Closed-walk bounds for the Γ-matrix Kitaev model on a bond-depleted hyperkagome lattice, K = (1, 1, 1)

Spins 3/2, each with five anticommuting Hermitian matrices Γ that square to 1, sit on an infinite hyperkagome lattice with 1/6 of its bonds removed. Its 3D cell has six sites (A, B, C1 to C4), and C1(0,0,1) is C1 shifted by (0,0,1) cells. Each cell's ten bonds form three symmetry classes:
class 1, K₁ = 1: A–C1(0,0,1), A–C2, A–C3(−1,0,0), A–C4(0,1,1) (making four-arm stars)
class 2, K₂ = 1: B–C1, B–C2, B–C3, B–C4 (making four-arm stars)
class 3, K₃ = 1: C1–C2, C3–C4 (making dimers)
A site uses a different Γ for each of its bonds in H = Σ K ΓᵢΓⱼ. Bound the ground-state energy per site, e, without assuming a flux sector.

Bounds are rounded outwards (lower ones down, upper ones up), and a tiny safety margin can shift even round values. Gaps come from the printed bounds.

Kitaev's mapping turns H into free Majorana fermions with conserved bond signs uᵢⱼ = −uⱼᵢ = ±1. For the best signs, e = −⟨|ε|⟩/2, averaged over the eigenvalues ε of Mᵢⱼ = iKuᵢⱼ. Row sums show |ε| ≤ 4. The moments μₙ = ⟨εⁿ⟩ count closed walks, and odd loops cancel against their reverses. Let w₁, w₂, w₃, w₄, w₅, w₆ be the mean product of iu around these loops, from −1 (π flux) to 1:
w₁: A–C2–C1–B–C3–A(1,0,0)–C1(1,0,1)–C2(1,0,1)–A(1,0,1)–C3(0,0,1)–B(0,0,1)–C1(0,0,1), four dodecagons a cell
w₂: A–C2–B–C3–A(1,0,0)–C1(1,0,1)–B(1,0,1)–C2(1,0,1)–A(1,0,1)–C3(0,0,1)–B(0,0,1)–C1(0,0,1), four dodecagons a cell
w₃: A–C2–B–C3–A(1,0,0)–C1(1,0,1)–C2(1,0,1)–A(1,0,1)–C3(0,0,1)–C4(0,0,1)–B(0,0,1)–C1(0,0,1), four dodecagons a cell
w₄: A–C2–B–C3–A(1,0,0)–C1(1,0,1)–C2(1,0,1)–A(1,0,1)–C3(0,0,1)–B(0,0,1)–C2(0,0,1)–C1(0,0,1), four dodecagons a cell
w₅: A–C2–B–C4–C3–A(1,0,0)–C1(1,0,1)–C2(1,0,1)–A(1,0,1)–C3(0,0,1)–B(0,0,1)–C1(0,0,1), four dodecagons a cell
w₆: A–C1(0,0,1)–C2(0,0,1)–A(0,0,1)–C4(0,1,2)–C3(0,1,2)–A(1,1,2)–C2(1,1,2)–C1(1,1,2)–A(1,1,1)–C3(0,1,1)–C4(0,1,1), one dodecagon a cell
With ΣK² = 4 at A, 4 at B and 3 at C1,
  μ₂ = 10/3
  μ₄ = 58/3
  μ₆ = 388/3
  μ₈ = 926
  μ₁₀ = 20720/3
  μ₁₂ = 158896/3 + 16w₁ + 16w₂ + 16w₃ + 16w₄ + 16w₅ + 4w₆
  μ₁₄ = 1243490/3 + (1568/3)w₁ + (1624/3)w₂ + (1568/3)w₃ + (1568/3)w₄ + (1568/3)w₅ + (392/3)w₆ + 224v
where −1 ≤ v ≤ 1 averages the 48 further loops a cell that 14 steps can trace.

Cauchy–Schwarz gives e ≥ −√μ₂/2 ≥ −0.9129. An even polynomial that touches t = |ε| from above at 1 and 5/2 uses more:
  1475 + 2211t² − 272t⁴ + 16t⁶ − 3430t = (t − 1)²(2t − 5)²(59 + 28t + 4t²) ≥ 0.
Averaging gives 3430⟨|ε|⟩ ≤ 16967/3 for any flux. So e ≥ −16967/20580 > −0.8245.

For a trial sector, take u = 1 along each bond as listed, but −1 on A–C1(0,0,1), C1–C2 and A(0,0,1)–C3(−1,0,1), repeated by (1,1,2), (1,0,0) and (0,1,0). Then w₁ = 0, w₂ = −1, w₃ = 0, w₄ = −1, w₅ = 0 and w₆ = −1, and this sector has μ₄ = 58/3 and μ₆ = 388/3. Hölder's inequality gives e ≤ −√(μ₂³/μ₄)/2 ≤ −0.6920, and polynomials under |ε| of degree 8, 12, 16, 20 and 32 give −0.7504, −0.7710, −0.7784, −0.7821 and −0.7871. An uncertified band sum is −0.7912.

Any even polynomial above |ε| on [0, 4] bounds e from below once every loop is given its worst flux. A linear program picks one of each degree, and Sturm's theorem checks it. The last two columns describe the uncertified optimum, and like the gap they use the loop relations.
degree | loop types | e ≥ | with loop relations | relative gap to −0.7871 | touches at t | w₁, w₂, w₃, w₄
2 | 0 | −0.9129 | −0.9129 | 16% | 1.8 | –
4 | 0 | −0.8768 | −0.8768 | 11% | 1.6, 4.0 | –
6 | 0 | −0.8230 | −0.8230 | 4.6% | 1.0, 2.6 | –
8 | 0 | −0.8181 | −0.8181 | 3.9% | 0.9, 2.6, 4.0 | –
10 | 0 | −0.8057 | −0.8057 | 2.4% | 0.7, 2.0, 2.8 | –
12 | 6 | −0.8048 | −0.8047 | 2.2% | 0.7, 2.0, 2.8, 4.0 | −1, −1, −1, −1
14 | 21 | −0.8020 | −0.8006 | 1.7% | 0.6, 1.6, 2.4, 2.9 | −1, 0, 0, −1
16 | 38 | −0.8017 | −0.8001 | 1.7% | 0.5, 1.6, 2.3, 2.9, 4.0 | −0.5, −0.5, −0.5, −0.5
18 | 109 | −0.8011 | −0.7982 | 1.4% | 0.5, 1.3, 2.1, 2.6, 2.9 | −0.5, −0.27, −0.43, −0.5
20 | 412 | −0.8011 | −0.7979 | 1.4% | 0.5, 1.3, 2.0, 2.6, 2.9, 4.0 | −0.41, −0.19, −0.34, −0.41
Two loops of type 3 merge into one of type 6, whose sign is their product. That relation requires −2w₃ − w₆ ≤ 1. Without the relations, the optimum at degree 14 has w₃ = −1 and w₆ = −1, which makes the left side 3.

The best lower bound is the table's entry for degree 20 with loop relations, from a separate polynomial that isn't printed. So −0.7979 ≤ e ≤ −0.7871. The 0.0108 between the bounds is too wide for this energy argument to fix the sign of w₁, w₂ or w₃. Only w₁, w₂ and w₃ were tested in this way.